Bosons at fillings 2/3, 1 and 10 of the lowest Landau level, with V₀ = 1, V₂ = 0.2, V₄ = 0.3 and V₆ = 0.5

Spinless bosons on the infinite plane are confined to the lowest Landau level, with ν particles per flux quantum. A pair with relative angular momentum m costs Vₘ, with V₀ = 1, V₂ = 0.2, V₄ = 0.3 and V₆ = 0.5, and all others zero. We bound e, the least energy per particle, in this projected model.

Bounds are rounded outwards: lower ones down, and upper ones (the trial states' energies) up. Gaps and percentages come from the printed numbers.

The guiding centres Rⱼ have a structure factor s = ⟨|Σⱼ exp(ik·Rⱼ)|²⟩/N ≥ 0, averaged over angles and without the mean density's peak. Write x = k² and [f] = ∫s f exp(−x/2) dx. A particle has on average aₘ = 2ν − 2(−1)ᵐ + [Lₘ] ≥ 0 partners of relative angular momentum m, with Laguerre's Lₘ(x). The statistics make aₘ = 0 for odd m. With U = L₀ + 0.2L₂ + 0.3L₄ + 0.5L₆ = 2 − (23/5)x + (19/4)x² − (28/15)x³ + (13/40)x⁴ − (1/40)x⁵ + (1/1440)x⁶, e = ½ΣVₘaₘ = 2ν − 2 + [U]/2. Since s ≥ 0, any W ≤ U has [W] ≤ [U]. A certificate is a W whose moment the constraints bound from below. Interval arithmetic proves each inequality for all x > 0.

ν = 2/3.
W = 0.31L₀ − 0.37L₁ − 0.1L₃ + 0.25L₄ − 0.02L₅ + 0.49L₆ = 0.56 − 3.17x + 8.35x²/2 − 10.5x³/6 + 7.5x⁴/24 − 2.92x⁵/120 + 0.49x⁶/720 ≤ U

x | 0.5 | 1 | 2 | 3.6 | 6.8 | 10 | 14.7
U | 0.674 | 0.584 | 1.311 | 0.891 | 3.490 | 8.778 | 53.92
W | −0.181 | 0.104 | 1.185 | 0.864 | 3.462 | 8.582 | 53.62

So [W] = 3.08 − 1.12ν + 0.31a₀ + 0.25a₄ + 0.49a₆, and e ≥ −2/3 + 7/6 = 0.5.

ν = 1.
W = −0.459L₁ − 0.08L₃ + 0.27L₄ − 0.009L₅ + 0.497L₆ = 0.219 − 3.318x + 8.745x²/2 − 10.85x³/6 + 7.68x⁴/24 − 2.973x⁵/120 + 0.497x⁶/720 ≤ U

x | 0.5 | 1 | 2 | 4 | 7 | 10 | 14.2
U | 0.674 | 0.584 | 1.311 | 0.578 | 4.134 | 8.778 | 23.25
W | −0.554 | −0.239 | 0.978 | 0.551 | 4.124 | 8.733 | 23.03

So [W] = 2.63 − 0.438ν + 0.27a₄ + 0.497a₆, and e ≥ 1.096.

ν = 10.
W = −0.14L₁ − 0.23L₃ − 0.15L₅ + 0.31L₆ = −0.21 − 0.28x + 2.46x²/2 − 4.47x³/6 + 3.9x⁴/24 − 1.71x⁵/120 + 0.31x⁶/720 ≤ U

x | 0.5 | 1 | 2 | 4 | 6.1 | 13.3
U | 0.674 | 0.584 | 1.311 | 0.578 | 1.608 | −1.536
W | −0.126 | 0.144 | 0.362 | −0.558 | 1.572 | −1.606

So [W] = 1.66 + 0.42ν + 0.31a₆, and e ≥ 18 + 2.93 = 20.93.

From above, a condensate with one vortex in each cell of area 2π has e = νΣU(G²) exp(−G²/2), over all reciprocal vectors. The triangular lattice's first shells, of six each, have G² = 4π/√3 times 1, 3 and 4, where U = 4.996, 7557 and 89000. The table sums all shells, unrounded, and its rectangular lattice is the best of 93 shapes tried. Laughlin's 1/p state has aₘ = 0 for m < p, so its energy is at most the largest that the constraints then allow.

State | ν = 2/3 | ν = 1 | ν = 10
triangular vortex lattice | 2.62 | 3.92 | 39.2
square vortex lattice | 1.93 | 2.90 | 29.0
rectangular vortex lattice, sides 1 : √2.5 | 1.90 | 2.85 | 28.5
domains of Laughlin's 1/2 and a vortex lattice | 2.12 (lattice at ν = 3/4) | 3.31 (lattice at ν = 5/4) | –

Optimized lower bounds follow, first from the pair constraints up to a given m, and last with one group of them left out.

Constraints | ν = 2/3 | ν = 1 | ν = 10 | Time
m ≤ 6 | 0.51 | 1.09 | 21.0 | 0.03 s
m ≤ 7 | 0.51 | 1.09 | 21.0 | 0.03 s
m ≤ 11 | 0.60 | 1.36 | 22.5 | 0.05 s
m ≤ 15 | 0.64 | 1.40 | 22.5 | 0.06 s
m ≤ 19 | 0.64 | 1.40 | 22.6 | 0.08 s
m ≤ 19 without the statistics' zeros | 0 | 0 | 17.6 | –
m ≤ 19 without aₘ ≥ 0 | −0.25 | 0.50 | 20.7 | –

With gaps relative to the best trial energy:
At ν = 2/3, 0.64 ≤ e ≤ 1.90 (66%).
At ν = 1, 1.40 ≤ e ≤ 2.85 (51%).
At ν = 10, 22.6 ≤ e ≤ 28.5 (21%).

The first amplitudes at the relaxations' optima are uncertified, and 0 means under 0.0005.

m | 0 | 2 | 4 | 6
ν = 2/3: aₘ with pair constraints | 0 | 5.04 | 0.95 | 0
in the best trial state | 1.72 | 2.70 | 4.13 | 0.58
ν = 1: aₘ with pair constraints | 0.77 | 6.82 | 2.27 | 0
in the best trial state | 2.59 | 4.04 | 6.20 | 0.87
ν = 10: aₘ with pair constraints | 22.55 | 52.68 | 40.92 | 0
in the best trial state | 25.85 | 40.43 | 61.96 | 8.74